Weighted cluster bounds for the t–J model on the ruby lattice at n = 5/6

Spin-½ electrons move on an infinite two-dimensional lattice with sites A, B, C, D, E and F in each cell, and the operators c are projected so that no site is doubly occupied. Each cell's bonds, with the far end's cell offset in brackets, are of two types:
  α: A–B, A–F, B–C, C–D, D–E, E–F
  β: A–C(1,0), F–D(1,0), A–E(0,1), B–D(0,1), E–C(1,−1), F–B(1,−1)
Each site has four bonds.

  H = Σ_bonds [−t T_ij + J(S_i·S_j − (1/4) n_i n_j)],

with T_ij = Σ_σ (c†_iσ c_jσ + h.c.), n_i = n_i↑ + n_i↓ and S_i the spin at i. Here t = 1 and J = 1. There are n = 5/6 electrons per site, or 5 per cell, and e is the ground-state energy per site. How well do clusters of 2 to 10 sites bound e from below?

Bounds are rounded outwards (lower ones down, upper ones up), and a tiny safety margin can shift even round values. Unless stated otherwise, gaps and percentages come from the printed numbers.

Single bonds. First write H as a sum of two-site operators h.
  α, 6 per cell: h = −T_12 + S_1·S_2 − 0.25 n_1 n_2. With N = 0 to 2 electrons the lowest levels are 0, −1 and −1.
  β, 6 per cell: the same h as α.
The minima add, so e ≥ [6 × (−1) + 6 × (−1)]/6 = −2.0000.

Upper bounds come from trial states. Uncorrelated sites, filled at random, have energy −25/72. A Fermi sea with one fixed spin direction on each site in a tripled cell (a net spin of 0.08 per site, densities that differ by up to 0.44 on equivalent sites) gives e ≤ −0.8683. Separate strips holding 11/12 of the bonds, in matrix-product states of bond dimension 120, give e ≤ −1.1372. A gap is the distance from a lower bound to −1.1372, relative to the energy −25/72 + 1.1372 ≈ 0.7900 gained over the uncorrelated sites.

Anderson's clusters. Averaging a ground state over the lattice's symmetries keeps its energy and gives equivalent terms equal means. All sites are equivalent. So if a cluster operator h has the same total coefficient, for each type of term, as one cell of H − μ Σ n_i, then 6e − 5μ = ⟨h⟩, which is at least the lowest level λ of h over all sectors of particle number and Sᶻ. Each bound has its own best μ, and a cluster's means refer to a mixture of the lowest states of h with the right density. The table gives the lower bound on e when each total is shared equally, and when the shares are optimized. Sites are named by position, so B10 is site B of cell (1,0).
row | sites | shape | bonds | largest sector | equal weights | optimized | gap | seconds
(a) | A00 B00 D01 | path | 1α 1β | 6 | −1.7501 | −1.7501 | 78% | <0.1
(b) | A00 B00 D01 E01 | 4-ring | 2α 2β | 12 | −1.5621 | −1.5621 | 54% | <0.1
(c) | A00 B00 E01 C10 | triangle, one dangling site | 1α 3β | 12 | −1.6192 | −1.5092 | 47% | <0.1
(d) | A00 B00 D01 E01 C10 | triangle, 4-ring | 2α 4β | 30 | −1.4803 | −1.3978 | 33% | 0.1
(e) | A00 B00 F00 E01 C10 | triangle, two dangling sites | 2α 3β | 30 | −1.5115 | −1.3740 | 30% | <0.1
(f) | A01 F01 E02 B10 C11 D11 | two triangles, 4-ring | 2α 6β | 90 | −1.4341 | −1.3816 | 31% | <0.1
(g) | A00 B00 F00 D01 E01 C10 | triangle, 4-ring, one dangling site | 3α 4β | 90 | −1.4195 | −1.3174 | 23% | 0.2
(h) | A00 B00 F00 D01 E01 C10 D10 | triangle, two 4-rings | 4α 5β | 210 | −1.3970 | −1.3034 | 21% | 0.3
(i) | A00 B00 F00 D01 E01 F01 C10 | triangle, 4-ring, two dangling sites | 4α 4β | 210 | −1.4105 | −1.3063 | 21% | 0.3
(j) | A01 B01 F01 D02 E02 B10 C11 D11 | two triangles, two 4-rings | 4α 7β | 560 | −1.3907 | −1.2960 | 20% | 1
(k) | A01 B01 E01 F01 E02 B10 C11 D11 | two triangles, 4-ring, two dangling sites | 4α 6β | 560 | −1.3946 | −1.2927 | 20% | 0.5
(l) | A01 F01 E02 F02 B10 B11 C11 D11 D12 | three triangles, two 4-rings | 4α 9β | 1680 | −1.3743 | −1.2913 | 20% | 1
(m) | A01 B01 E01 F01 E02 B10 B11 C11 D11 | two triangles, 4-ring, three dangling sites | 5α 6β | 1680 | −1.3798 | −1.2851 | 19% | 3
(n) | A01 B01 F01 D02 E02 F02 B10 B11 C11 D11 | two triangles, three 4-rings | 6α 8β | 4200 | −1.3639 | −1.2661 | 16% | 6
(o) | A01 B01 E01 F01 E02 B10 B11 C11 D11 E11 | two triangles, 4-ring, four dangling sites | 6α 6β | 4200 | −1.3732 | −1.2736 | 17% | 3
Optimized, (g) with 6 sites beats every equal-weight row. At equal size, optimized (e) beats (d), (g) beats (f), (k) beats (j) and (m) beats (l) despite having fewer bonds.

Number the sites as listed, from 1. Row (c) has bonds α 12, β 13 14 34. Its optimized weights, at μ = 1.06, round to
  h = −6 T_12 − 5.26(T_13 + T_14)/2 − 0.74 T_34 + 6 S_1·S_2 + 5.33(S_1·S_3 + S_1·S_4)/2 + 0.67 S_3·S_4 − 1.5 n_1 n_2 − 1.33(n_1 n_3 + n_1 n_4)/2 − 0.17 n_3 n_4 − 2.92 n_1 − 0.6 n_2 − 2.84(n_3 + n_4)/2.
With 0, 1, 2, … electrons the lowest levels are about 0.00, −9.13, −13.75, −14.354, −14.363. The proved minimum gives e ≥ [−14.3626 + 1.06 × 5]/6 ≥ −1.5105. A separate certificate, not shown, has less rounded coefficients, and its own minimum over all particle numbers gives −1.5092.

Row (d) has bonds α 12 34, β 14 15 23 45. Its optimized weights, at μ = 0.33, round to
  h = −6(T_12 + T_34)/2 − 1.69 T_14 − 2.38(T_15 + T_45)/2 − 1.93 T_23 + 6(S_1·S_2 + S_3·S_4)/2 + 3.29 S_1·S_4 + 2.64(S_1·S_5 + S_4·S_5)/2 + 0.07 S_2·S_3 − 1.5(n_1 n_2 + n_3 n_4)/2 + 0.49 n_1 n_4 − 2.83(n_1 n_5 + n_4 n_5)/2 + 0.84 n_2 n_3 + 0.23(n_1 + n_4)/2 − 3.84(n_2 + n_3)/2 + 1.63 n_5.
The levels are about 0.00, −6.04, −10.040, −10.038, −10.039, −10.035. The proved minimum gives e ≥ [−10.0399 + 0.33 × 5]/6 ≥ −1.3984. A separate certificate with less rounded coefficients gives −1.3978.

Row (e) has bonds α 12 13, β 14 15 45. Its optimized weights, at μ = 0.69, round to
  h = −6(T_12 + T_13)/2 − 5.83(T_14 + T_15)/2 − 0.17 T_45 + 6(S_1·S_2 + S_1·S_3)/2 + 6.09(S_1·S_4 + S_1·S_5)/2 − 0.09 S_4·S_5 − 1.5(n_1 n_2 + n_1 n_3)/2 − 1.84(n_1 n_4 + n_1 n_5)/2 + 0.34 n_4 n_5 − 3.25 n_1 − 0.2(n_2 + n_3)/2 − 0.69(n_4 + n_5)/2.
The levels are about 0.00, −7.87, −11.47, −11.671, −11.696, −11.696. The proved minimum gives e ≥ [−11.6964 + 0.69 × 5]/6 = −1.3744. A separate certificate with less rounded coefficients gives −1.3740.

Row (l) has bonds α 12 34 67 78, β 13 17 25 28 37 46 49 58 69. In its certificate, at μ = 0.42, h is the sum over rows of the coefficient times the average of the operators.
operators | equal share | mean at equal shares (uncertified) | optimized coefficient, rounded
T_ij on α bonds, total −6:
  T_12, T_34 | 1/2 | 0.24 | −2.17
  T_67, T_78 | 1/2 | 0.40 | −3.83
T_ij on β bonds, total −6:
  T_13 | 1/9 | 0.20 | −0.45
  T_17, T_37 | 2/9 | 0.04 | −3.23
  T_25, T_49 | 2/9 | 0.24 | −0.26
  T_28, T_46 | 2/9 | 0.23 | −1.51
  T_58, T_69 | 2/9 | 0.31 | −0.55
S_i·S_j on α bonds, total 6:
  S_1·S_2, S_3·S_4 | 1/2 | −0.44 | 1.16
  S_6·S_7, S_7·S_8 | 1/2 | −0.30 | 4.84
n_i n_j on α bonds, total −1.5:
  n_1 n_2, n_3 n_4 | 1/2 | 0.73 | −0.29
  n_6 n_7, n_7 n_8 | 1/2 | 0.58 | −1.21
S_i·S_j on β bonds, total 6:
  S_1·S_3 | 1/9 | −0.20 | 0.68
  S_1·S_7, S_3·S_7 | 2/9 | −0.06 | 3.96
  S_2·S_5, S_4·S_9 | 2/9 | −0.22 | 0.27
  S_2·S_8, S_4·S_6 | 2/9 | −0.07 | 0.74
  S_5·S_8, S_6·S_9 | 2/9 | −0.19 | 0.35
n_i n_j on β bonds, total −1.5:
  n_1 n_3 | 1/9 | 0.77 | −0.48
  n_1 n_7, n_3 n_7 | 2/9 | 0.71 | −0.6
  n_2 n_5, n_4 n_9 | 2/9 | 0.70 | −0.27
  n_2 n_8, n_4 n_6 | 2/9 | 0.63 | 0.23
  n_5 n_8, n_6 n_9 | 2/9 | 0.62 | −0.38
n_i, total −2.52:
  n_1, n_3 | 2/9 | 0.88 | −0.6
  n_2, n_4 | 2/9 | 0.85 | −1.23
  n_5, n_9 | 2/9 | 0.85 | 0.35
  n_6, n_8 | 2/9 | 0.77 | −0.75
  n_7 | 1/9 | 0.81 | −0.29
The levels are about 0.00, −4.22, −7.33, −8.79, −9.69, −9.78, −9.849, −9.848, −9.848, −9.62. The proved minimum gives e ≥ [−9.8487 + 0.42 × 5]/6 ≥ −1.2915. A separate certificate with less rounded coefficients gives −1.2913. Equal weights let ⟨T_58⟩ exceed ⟨T_17⟩ by 0.27, and the optimum brings both to about 0.24.

Reweighting (l) gains 0.0830, or 35% of its gap at equal weights. By the unrounded bounds of separate runs, reweighting only S_i·S_j gives 34% of that gain, only T_ij gives 32%, only n_i n_j gives 11% and only n_i gives 9%. Reweighting all but S_i·S_j gives 49%, all but T_ij gives 61%, all but n_i n_j gives over 99% and all but n_i gives 99%.

The gap 0.1541 of (l) splits among the terms of H by the difference of their uncertified means:
term | coefficient per site | mean in the bound | in the best trial state | part of the gap
T_ij on α bonds | −1 | 0.269 | 0.149 | 0.120
T_ij on β bonds | −1 | 0.236 | 0.286 | −0.050
S_i·S_j on α bonds | 1 | −0.284 | −0.158 | 0.126
n_i n_j on α bonds | −0.25 | 0.677 | 0.684 | −0.002
S_i·S_j on β bonds | 1 | −0.164 | −0.206 | −0.042
n_i n_j on β bonds | −0.25 | 0.677 | 0.668 | 0.002

Result: −1.2661 ≤ e ≤ −1.1372, a gap of 16%. The lower bound comes from row (n), by a separate certificate that is not shown. The best mean-field energy found, −0.8683, is too high by 0.2689 to 0.3978.